14 repelling beads joined by 28 springs into a circulant graph

Classical beads a to n move in three dimensions. Each of the springs ab, ad, ah, an, bc, be, bm, cd, ch, cj, de, di, ef, en, fg, fk, fm, gh, gj, gl, hi, ij, il, jk, kl, kn, lm, mn has the energy r²/2, and each of the 91 pairs of beads adds 1/r², r being their distance. Springs can cross. Enclose the lowest energy E₀.

Bounds are rounded outwards (lower ones down, upper ones up), the best c down, and energies in other dimensions up. Unless stated otherwise, gaps come from the printed bounds.

For any w > 0, 1/r² ≥ m(w) − wr²/2 with m = √(2w), and equality at w = 2/r⁴. Giving each pair a weight w leaves Σ m(w) plus a quadratic form in the positions, with the matrix Ω = L − L(w), where L is the springs' graph Laplacian and L(w) that of the weights. So Ω ⪰ 0 proves E₀ ≥ Σ m(w).

Equal weights. The degrees are 4, 4, 4, 4, 4, 4, 4, 4, 4, 4, 4, 4, 4, 4, and det(λ − L) = λ(λ − 8)(λ³ − 10λ² + 31λ − 29)²(λ³ − 14λ² + 63λ − 91)². Its lowest nonzero root, 1.753, must cover the eigenvalue 14w of L(w), so w = 0.1252 (rounded down) and E₀ ≥ 45.53.

Paths. There are 28, 42, 21 pairs at graph distances D = 1, 2, 3. Try w = c/D⁴. By Cauchy–Schwarz a pair's r² is at most D times the sum of r² along a shortest path, so it loads each spring there by c/D³, shared equally among such paths. The loads, divided by c, are
ah an bc bm cj de di ef fg gh il jk kn lm: 1 + (11/3)/8 + (19/7)/27 = 1.5589
ab ad be cd ch en fk fm gj gl hi ij kl mn: 1 + (7/3)/8 + (25/14)/27 = 1.3578
Loads up to 1 keep Ω ⪰ 0, so c ≈ 0.6415. The unrounded c gives m ≈ 1.1327, 0.2832, 0.1259 and E₀ ≥ 46.25. Testing Ω directly allows c = 0.7772, for 50.90.

Free weights. E is convex in the Gram matrix of the beads, so its minimum in 13 dimensions is easy to find, and its unrounded distances give the best w, here rounded down.
pairs | D | r | w | m | r in 3D
ab ad be cd ch en fk fm gj gl hi ij kl mn | 1 | 1.335 | 0.629 | 1.1216 | 1.16–1.55
ah an bc bm cj de di ef fg gh il jk kn lm | 1 | 1.508 | 0.386 | 0.8786 | 1.37–1.81
ac ae bd bn ci dh em fl fn gi gk hj jl km | 2 | 1.701 | 0.238 | 0.6899 | 1.14–1.75
ag ak bj bl ck cm df dl eg ei fh hn im jn | 2 | 2.419 | 0.0584 | 0.3418 | 2.03–3.01
ai am bf bh ce cg dj dn ek fj gm hl ik ln | 2 | 1.994 | 0.126 | 0.5020 | 2.15–2.63
af aj bi bk cl cn dg dm eh el fi gn hk jm | 3 | 2.418 | 0.0584 | 0.3418 | 1.63–2.60
al bg cf dk ej hm in | 3 | 2.374 | 0.0629 | 0.3547 | 2.39–3.23
Ω has the diagonal 0.946, 0.946, 0.946, 0.946, 0.946, 0.946, 0.946, 0.946, 0.946, 0.946, 0.946, 0.946, 0.946, 0.946, and exact elimination finds only the positive pivots 0.946, 0.800, 0.547, 0.703, 0.359, 0.281, 0.06, 0.02, 0.05, 0.01, 0.02, 0.01, 0.006. So E₀ ≥ 56.74. Weights of 14 digits (0.02 s) give 56.79, and with the best of 150 descents in 3D,
56.79 ≤ E₀ ≤ 60.30.

Relative to the upper bound, the gap is 24% with equal weights, 23% with paths, 16% with the best c and 5.8% with free weights. The relaxed optimum spans 6 dimensions (numerically), with Σx² = 8.70, 8.70, 2.86, 2.86, 1.16, 1.16 along its principal axes. The trial has Σx² = 12.9, 10.8, 4.68. Of the gap, from unrounded values, 5.8% is the quadratic form Ω, and the tangents lose 94.2%, led by the rows of ac (30.1%), ab (17.6%) and ah (15.2%). The best energies found in 1D (128.37) and in 2D (66.23) obey the same bound.